Lehmann's bounds on three ¹Σ⁺ levels of NH⁶⁺ at R = 1.5 bohr

Two electrons move in the continuum around fixed nuclei: N and H are a distance R apart, where R = 1.5. In atomic units Ĥ = h₁ + h₂ + 1/r₁₂, with h = −∇²/2 − 7/r_N − 1/r_H. Energies omit the nuclear repulsion, 7/1.5 ≈ 4.667. The point group is C∞v, of whose rotations about the z axis only multiples of 45° are used to sort the states. In the sector ¹Σ⁺ (totally symmetric), the levels are E₀ ≤ E₁ ≤ …, with each multiplet counted once. Enclose the lowest few together.

Energy bounds are rounded outwards (lower ones and ρ down, upper ones up), and certified gaps are rounded up. Heights above E₀ and their percentages come from the printed bounds.

The states of h below −1.63 are counted by the eigenvalues above 1 of its Birman–Schwinger kernel. Expanding that in 1300 Sturmians, with a bound on the rest, shows that eigenvalue number 31 is at most 0.92, so there are only 30: 10×σ + 6×π + 3×δ + φ. Gaussian orbitals |i⟩ approximate those, and 5×σ + 3×π + δ more allow for correlation. Bounds on their residuals prove h ≥ Σ eᵢ|i⟩⟨i| − 1.63(1 − P), where P projects on all 43. These are the main ones used below, with their radius about the centre of charge, their mean inverse distance from each kind of centre (which shows where they sit) and their e:

orbital | √⟨r²⟩ | ⟨1/r_N⟩ | ⟨1/r_H⟩ | e
1σ | 0.310 | 7.00 | 0.67 | −25.171
2σ | 0.782 | 1.70 | 0.96 | −7.047
3σ | 0.963 | 1.77 | 0.51 | −6.637
4σ | 1.5 | 0.88 | 1.54 | −4.025
5σ | 1.8 | 0.80 | 0.57 | −3.271
6σ | 2.0 | 0.80 | 0.36 | −3.079
7σ | 2.3 | 0.57 | 0.70 | −2.146

Without repulsion a configuration has its bare energy, the sum of its e. A state with an electron outside P is only known to lie above −25.171 − 1.63 = −26.801, a ceiling on every bound from these orbitals. Bazley's projection restores part of the repulsion: by Cauchy–Schwarz, 1/r₁₂ is at least the operator that is (Q r₁₂ Q)⁻¹ on a set Q of configurations and 0 elsewhere, so that replacement lowers every level.

Alone in Q, a configuration is lifted by 1/⟨r₁₂⟩, which is less than its true ⟨1/r₁₂⟩, while the others stay at their bare energies. The lowest few are:

sector | configuration | bare | ⟨r₁₂⟩ | bare + 1/⟨r₁₂⟩ | ⟨1/r₁₂⟩
¹Σ⁺ | (1σ)² | −25.171 − 25.171 = −50.342 | 0.3125 | −47.14 | 4.38
¹Σ⁺ | 1σ 2σ | −25.171 − 7.047 = −32.218 | 0.8158 | −30.99 | 1.69
¹Σ⁺ | 1σ 3σ | −25.171 − 6.637 = −31.808 | 0.8117 | −30.58 | 1.72
¹Σ⁺ | 1σ 4σ | −25.171 − 4.025 = −29.196 | 1.526 | −28.54 | 0.879
¹Σ⁺ | 1σ 5σ | −25.171 − 3.271 = −28.442 | 1.659 | −27.84 | 0.783
¹Σ⁺ | 1σ 6σ | −25.171 − 3.079 = −28.250 | 1.801 | −27.69 | 0.787
¹Σ⁺ | 1σ 7σ | −25.171 − 2.146 = −27.317 | 2.218 | −26.87 | 0.568

That projection supplies a ρ ≤ Eₙ. Take the lowest n Ritz functions ψ of K correlated Gaussians, with upper bounds λ and residuals r = (Ĥ − λ)ψ. If their matrix of (Ĥ − x)(Ĥ − ρ) has k negative eigenvalues, then at least k levels lie between x and ρ, so Eₙ₋ₖ > x. That is Lehmann's bound. Even with half its kinetic energy, h is certified to stay above −52. So with T the electrons' kinetic energy and any s > 0, Ĥ + c ≥ (T + s)/2 for c = 104 + s/2. Dividing the product by Ĥ + c gives a weighted bound, in which (ρ + c)μ takes the place of ‖r‖² when x is near λ, for a certified μ ≥ 2⟨r|(T + s)⁻¹|r⟩. For comparison, "one by one" estimates the gap from applying that to single functions from the top down, each taking as its ρ the better of the result for the level above and Bazley's bound on it.

¹Σ⁺ has 15·16/2 (σ⊗σ) + 9·10/2 (π⊗π) + 4·5/2 (δ⊗δ) + 1·2/2 (φ⊗φ) = 176 configurations. With Q made from the lowest orbitals:

orbitals | size of Q | E₀ ≥ | E₁ ≥ | E₂ ≥ | E₃ ≥
1 | 1 | −47.142 | −32.218 | −31.808 | −29.196
2 | 3 | −47.102 | −31.808 | −30.972 | −29.196
4 | 4 | −47.095 | −31.808 | −30.967 | −29.196
5 | 7 | −47.043 | −30.975 | −30.517 | −29.196
8 | 13 | −47.034 | −30.935 | −30.508 | −28.487
13 | 22 | −47.023 | −30.910 | −30.507 | −28.487
18 | 47 | −47.008 | −30.899 | −30.457 | −28.456
30 | 83 | −46.998 | −30.893 | −30.441 | −28.456
35 | 126 | −46.874 | −30.816 | −30.348 | −28.398
43 | 176 | −46.397 | −30.722 | −30.249 | −28.363

Take n = 3, ρ = −28.363, s = 20 and c = 114. In brackets is each Ritz value's gap to its weighted lower bound, with both rounded outwards:

K | λ₀ | λ₁ | λ₂ | seconds
12 | −46.031 (5.674) | −30.377 (16.905) | −29.882 (16.816) | 0.2
24 | −46.098 (0.234) | −30.631 (3.053) | −30.168 (2.716) | 0.4
48 | −46.114 (0.014) | −30.672 (0.491) | −30.198 (0.363) | 1.0
96 | −46.1151 (0.0021) | −30.678 (0.033) | −30.201 (0.033) | 2.9
192 | −46.11524 (0.00021) | −30.6785 (0.0056) | −30.2021 (0.0061) | 9.7
384 | −46.115257 (0.000023) | −30.67863 (0.00084) | −30.20216 (0.00085) | 39

At K = 384, the certified gaps compare with the estimates from the matrix's diagonal alone:

level | ‖r‖²/(ρ − λ) | unweighted gap | μ(ρ + c)/(ρ − λ) | weighted gap | one by one
E₀ | 11.3/17.752257 ≈ 0.64 | 0.65 | 4.46×10⁻⁶·85.637/17.752257 ≈ 2.2×10⁻⁵ | 0.000023 | 2.4×10⁻⁵
E₁ | 15.0/2.31563 ≈ 6.5 | 7.1 | 2.23×10⁻⁵·85.637/2.31563 ≈ 0.00082 | 0.00084 | 0.0039
E₂ | 12.7/1.83916 ≈ 6.9 | 6.4 | 1.81×10⁻⁵·85.637/1.83916 ≈ 0.00084 | 0.00085 | 0.00084

level | leading configurations (uncertified) | best enclosure | height above E₀
E₀ | (1σ)² over 99% | [−46.115280, −46.115257] | —
E₁ | 1σ 2σ 94% | [−30.67947, −30.67863] | [15.435787, 15.436650] (±0.0028%)
E₂ | 1σ 3σ 94% | [−30.20301, −30.20216] | [15.912247, 15.913120] (±0.0027%)